Quantum bond vibrations in a C₁₈H₁₂⁺ skeleton with four six-membered rings

In a Su–Schrieffer–Heeger model without Coulomb terms, 17 π electrons in all, each of spin ½, move on 18 carbon atoms, bonded along 1–2–3–4–5–6–1, 3–10–9–8–7–4, 7–14–15–16–17–18–13–14, 8–11–12–13. The one-electron matrix h has −t on each of the 21 bonds, and each t is the coordinate of its own untruncated oscillator, with the potential (t − 1)²/κ and the quantum ω. In units of an unstrained bond's hopping, κ = 0.5 and ω = 0.1. Enclose the ground energy E, counted from the free oscillators' zero-point energy.

Bounds are rounded outwards (lower ones down, upper ones up), and both terms of a bond's energy are rounded so as to lower it. The tables' gaps come from the printed numbers.

At t = 1, det(x + h) = (x − 1)(x + 1)(x² − 2)²(x⁴ − 5x² + 2)(x⁸ − 11x⁶ + 35x⁴ − 35x² + 8). The occupied Hückel levels are −2.507, −2.136, −1.769, −1.414, −1.414, −1.123, −1.000, −0.662, −0.568, the last singly, which before rounding give −24.620. A Lewis structure that doubles 1–2, 3–10, 4–7, 5–6, 8–9, 11–12, 13–18, 14–15, at t = 1.5, gives E ≤ −8·2.5 = −20.

At any geometry the electrons' energy is at least −tr|X| − μ, with X = h − μ, and tr|X| ≤ tr(A + XA⁻¹X)/2 for every matrix A > 0. That is quadratic in the t's, so H lies above a set of softened harmonic oscillators. For μ = 0 and a diagonal A, each atom adds −A/2. A bond gains −ct², with c the mean of 1/A on its two atoms, and its ground energy is −c/(1 − κc) + (ω/2)(√(1 − κc) − 1).
A = 2, as in McClelland's bound, gives E ≥ −18·1 − 21(0.6667 + 0.0067) = −32.1414. Better, take A = 1.9 on the twelve atoms with two bonds and 2.3 on the six atoms with three bonds:
eight bonds of type 2–2: c = 10/19, 1 − κc = 14/19, energy −0.7143 − 0.0071
eight bonds of type 2–3: c = 210/437, 1 − κc = 332/437, energy −0.6326 − 0.0065
five bonds of type 3–3: c = 10/23, 1 − κc = 18/23, energy −0.5556 − 0.0058
So E ≥ −(12·1.9 + 6·2.3)/2 − 8·0.7214 − 8·0.6391 − 5·0.5614 = −31.991.

From above, relaxing the bonds to t = 1 + κp, with p the bond order, moves the levels to −3.19, −2.77, −2.31, −1.86, −1.82, −1.44, −1.30, −0.91, −0.74, at an elastic cost of 3.677. From the unrounded levels, that determinant gives E ≤ −28.290, and mixing in states with one phonon and one electron–hole pair gives E ≤ −28.352 (30 ms). The tables give upper minus lower bound relative to the upper bound's gain over Hückel, here 3.732. The choice A = |X|, with μ at the Fermi level, makes the inequality exact at one geometry, but here μ lies on the half-filled level, so |X| is singular. The first two rows are worked above, and the last bound is a separate certificate with a full matrix A.
A | E ≥ | gap
a number | −32.1414 | 102%
by number of bonds | −31.991 | 98%
optimized (20 ms) | −28.729 | 10%

The optimized A leaves frequencies of 0.54 to 0.86 times ω. Against the determinant it loses 0.439, 31% of that in the potential's minimum and 69% in zero-point energy, while the phonon admixture gains 0.062. Uncertified:
bonds | relaxed t | mean t in the lower bound
1–2, 17–18 | 1.32 | 1.34
1–6, 16–17 | 1.33 | 1.31
2–3, 13–18 | 1.30 | 1.28
3–4, 8–9, 8–11, 13–14 | 1.27 | 1.26
3–10, 12–13 | 1.24 | 1.25
4–5, 14–15 | 1.29 | 1.29
4–7, 7–14 | 1.25 | 1.24
5–6, 15–16 | 1.33 | 1.34
7–8 | 1.24 | 1.26
9–10, 11–12 | 1.37 | 1.36

one change | range of relaxed t | E ≥, optimized A | E ≤ | gap
ω = 0.03 | as above | −28.490 | −28.311 | 4.8%
ω = 0.3 | as above | −29.244 | −28.450 | 21%
ω = 0.5 | as above | −29.679 | −28.529 | 29%
ω = 1 | as above | −30.642 | −28.684 | 48%
κ = 0.1 | 1.05 to 1.07 | −25.493 | −25.368 | 17%
κ = 0.2 | 1.10 to 1.15 | −26.314 | −26.116 | 13%
κ = 0.3 | 1.14 to 1.22 | −27.124 | −26.862 | 12%
κ = 1.2 | 1.52 to 1.92 | −34.291 | −33.559 | 8.2%
κ = 1.5 | 1.63 to 2.17 | −36.680 | −35.790 | 8.0%